Weighted clusters for the spin-1/2 ring-exchange model on the square lattice, K = −0.2

Spins 1/2 sit on the infinite square lattice. Its 2D cell has one site (A), and A(1,0) is A shifted by (1,0) cells. Each cell's two bonds are equivalent, with J = 1: A–A(1,0), A–A(0,1).
H = Σ J Sᵢ·Sⱼ + K Σ R counts each bond once, with K = −0.2 and ħ = 1. Each cell has a term R on the ring A–A(0,1)–A(1,1)–A(1,0). It is the cyclic permutation of the four spins plus its inverse. Bound the ground-state energy per site, e.

Bounds are rounded outwards (lower ones down, upper ones up). Unless stated otherwise, gaps and percentages come from the printed numbers.

Let c be the mean of ⟨S·S⟩ over the bonds and r that of ⟨R⟩ over the rings. Then e = 2c − 0.2 r. One bond has S·S = −3/4, 1/4 at total spin 0, 1, with levels −0.75, 0.25. R lies between −2 and 2. Term by term, e ≥ −2 × 0.75 − 0.4 = −1.9000.

Any state bounds e from above. These repeat a unit along the given cell vectors, perhaps with commuting or disjoint gates on top, so that interval arithmetic can evaluate them on the infinite lattice.
optimized unit | repeated by | e ≤
two unentangled spins | (1,1) (1,−1) | −0.5 + 10⁻⁶
one 16-site cluster | (4,0) (0,4) | −0.6967
one 16-site cluster joined by three 4-site gates | (4,0) (0,4) | −0.7440

For Anderson's cluster bound, spread one cell's total couplings, 2 for c and −0.2 for r, over the matching terms in a cluster, to make an operator W. Averaged over its symmetry copies, ⟨W⟩ = e in the ground state, so e ≥ λ for its lowest eigenvalue λ. The weights can be tuned, and other terms added with weights that cancel over equivalent places, since neither changes that average. These are six of 36 clusters tried with tuned weights, each the best trade-off of bound and simplicity in its size range, except IV, picked as a weaker contrast:
I, a square with two of its eight neighbours: A, A(1,0), A(1,1), A(0,1), A(−1,1), A(0,2)
II, a square with four of its eight neighbours: A, A(1,0), A(1,1), A(0,1), A(−1,0), A(1,2), A(−1,1), A(0,2)
III, A with its four neighbours and six further sites: A, A(−1,0), A(1,0), A(0,1), A(0,−1), A(−1,1), A(−1,−1), A(1,1), A(1,−1), A(0,2), A(0,−2)
IV, a bond with its six neighbours and four further sites: A, A(1,0), A(−1,0), A(2,0), A(−2,0), A(3,0), A(−3,0), A(4,0), A(0,1), A(0,−1), A(1,1), A(1,−1)
V, A with its four neighbours and eight further sites: A, A(1,0), A(−1,0), A(0,1), A(0,−1), A(1,1), A(1,−1), A(−1,1), A(−1,−1), A(2,0), A(−2,0), A(0,2), A(0,−2)
VI, a bond with its six neighbours and eight further sites: A, A(1,0), A(−1,0), A(2,0), A(0,1), A(0,−1), A(1,1), A(1,−1), A(−1,1), A(−1,−1), A(2,1), A(2,−1), A(0,2), A(0,−2), A(1,2), A(1,−2)

The table has certified lower bounds on e, with the number of free weights in brackets. The gap is from a row's best bound to the best trial state's energy, relative to 0.6940, that state's depth below the infinite-temperature energy −0.05.
cluster | sites | bonds | equal weights | tuned weights | added pair terms | added four-site terms | gap | seconds
I | 6 | 6 | −1.1223 | −0.9315 (2) | −0.9090 (5) | −0.8937 (10) | 22% | <0.1
II | 8 | 10 | −1.0654 | −0.8716 (5) | −0.8479 (12) | −0.8381 (74) | 14% | 0.2
III | 11 | 14 | −0.9006 | −0.8448 (4) | −0.8182 (12) | −0.8099 (115) | 9.5% | 10
IV | 12 | 13 | −1.1075 | −0.8761 (5) | −0.8608 (16) | −0.8383 (149) | 14% | 31
V | 13 | 16 | −0.8550 | −0.8309 (2) | −0.8116 (8) | −0.8070 (85) | 9.1% | 34
VI | 16 | 23 | −0.9113 | −0.8192 (9) | −0.8053 (29) | not run | 8.8% | 26
On VI, tuned weights close 55% of the gap from −0.9113 and added pair terms 8.3%. The 11 sites of III beat the 12 of IV by 0.0284.

Number the sites of VI from 1 to 16. Each row's terms share its weight evenly.
for | terms | equal weight | mean in a ground state of that W | tuned weight
c | 1–2 | 2/23 | −0.291 | 0.28
c | 1–3, 2–4 | 4/23 | −0.368 | 0.23
c | 1–5, 1–6, 2–7, 2–8 | 8/23 | −0.313 | 0.85
c | 3–9, 3–10, 4–11, 4–12 | 8/23 | −0.406 | −0.08
c | 5–7, 6–8 | 4/23 | −0.329 | 0.23
c | 5–9, 6–10, 7–11, 8–12 | 8/23 | −0.405 | 0.25
c | 5–13, 6–14, 7–15, 8–16 | 8/23 | −0.277 | 0.29
c | 13–15, 14–16 | 4/23 | −0.641 | −0.05
r | 1–5–7–2, 6–1–2–8 | −0.05 | 0.612 | −0.06
r | 2–7–11–4, 3–9–5–1, 8–2–4–12, 10–3–1–6 | −0.1 | 0.946 | −0.1
r | 5–13–15–7, 14–6–8–16 | −0.05 | 0.822 | −0.04
Equal weights let c be −0.641 on 13–15 but −0.277 on the equivalent 5–13. Tuning gives these two terms the weights −0.025 and 0.073, and both means become −0.341 in a mixture of the tuned W's lowest states. For total Sᶻ = 0, 1, 2, 3, 4, W's lowest levels are −0.8194, −0.8165, −0.8100, −0.7689, −0.7205, and no other sector goes below the least of them. With these rounded weights, interval Cholesky factorization proves W ≥ −0.8194, so e ≥ −0.8194. The table's −0.8192 comes from a separate certificate, with the weights tuned to seven decimals.

That optimum still tells apart operators that the lattice makes equivalent. Added terms equalize the sets (a), (b) and (c) in turn, each the best of up to four tried, using twelve of the 20 further free weights.
set | added terms | mean just before its turn | weight
(a) | S·S on 1–7, 1–8, 2–5, 2–6 | 0.173 | −0.167
(a) | S·S on 1–9, 1–10, 2–11, 2–12 | 0.174 | −0.146
(a) | S·S on 3–5, 3–6, 4–7, 4–8 | 0.198 | 0.029
(a) | S·S on 5–15, 6–16, 7–13, 8–14 | 0.196 | 0.174
(a) | S·S on 9–13, 10–14, 11–15, 12–16 | 0.225 | 0.11
(b) | S·S on 3–4 | −0.331 | −0.019
(b) | S·S on 5–14, 6–13, 7–16, 8–15 | −0.143 | 0.049
(b) | S·S on 9–11, 10–12 | −0.354 | −0.03
(c) | S·S on 1–11, 1–12, 2–9, 2–10 | −0.138 | −0.009
(c) | S·S on 1–15, 1–16, 2–13, 2–14 | −0.132 | 0.039
(c) | S·S on 3–7, 3–8, 4–5, 4–6 | −0.133 | −0.013
(c) | S·S on 3–13, 3–14, 4–15, 4–16 | −0.156 | −0.033
(c) | S·S on 5–8, 6–7 | −0.137 | −0.015
(c) | S·S on 5–10, 6–9, 7–12, 8–11 | −0.129 | 0.025
(c) | S·S on 9–15, 10–16, 11–13, 12–14 | −0.133 | 0.006
The eleven earlier weights are now 0.251, 0.257, 0.784, −0.135, 0.234, 0.277, 0.359, −0.027, −0.084, −0.081, −0.035. With this rounding, W ≥ −0.8059, so e ≥ −0.8059, a gain of 0.0135. With unrounded weights, the three steps bring 50%, 47% and 3% of the gain. The table's −0.8053 comes from a separate certificate, with all 29 free weights tuned to seven decimals.

The best lower bound is the table's entry for VI with added pair terms, whose certificate isn't printed. So −0.8053 ≤ e ≤ −0.7440, which is 0.2440 to 0.3053 below the unentangled state's −0.5. Diagonalizing 18 sites with periods (3,3) (3,−3) gives an uncertified −0.7900.
uncertified mean | optimum of cluster VI | best trial state | difference × coefficient in e
c | −0.3329 | −0.3233 | 0.0192
r | 0.6974 | 0.4878 | 0.0419
The last column adds up to 0.0611, which differs from cluster VI's gap of 0.0613 owing to rounding.

Retuning cluster V, without added terms, at other values of K gives these bounds, beside its uncertified means:
K | e ≥ | c | r
−0.8 | −1.3742 | −0.27 | 1.05
−0.6 | −1.1772 | −0.30 | 0.95
−0.4 | −0.9943 | −0.32 | 0.88
0 | −0.7077 | −0.35 | 0.42
0.2 | −0.7085 | −0.30 | −0.51
0.6 | −1.1460 | −0.17 | −1.33
Used as a trial state at another K, the original ground state has energy e + (r)(K + 0.2), which can't be below that row's bound. Since e ≤ −0.7440, K = 0 gives r ≥ (−0.7077 + 0.7440)/0.2 ≥ 0.181 and K = −0.8 gives r ≤ (−1.3742 + 0.7440)/(−0.6) ≤ 1.051.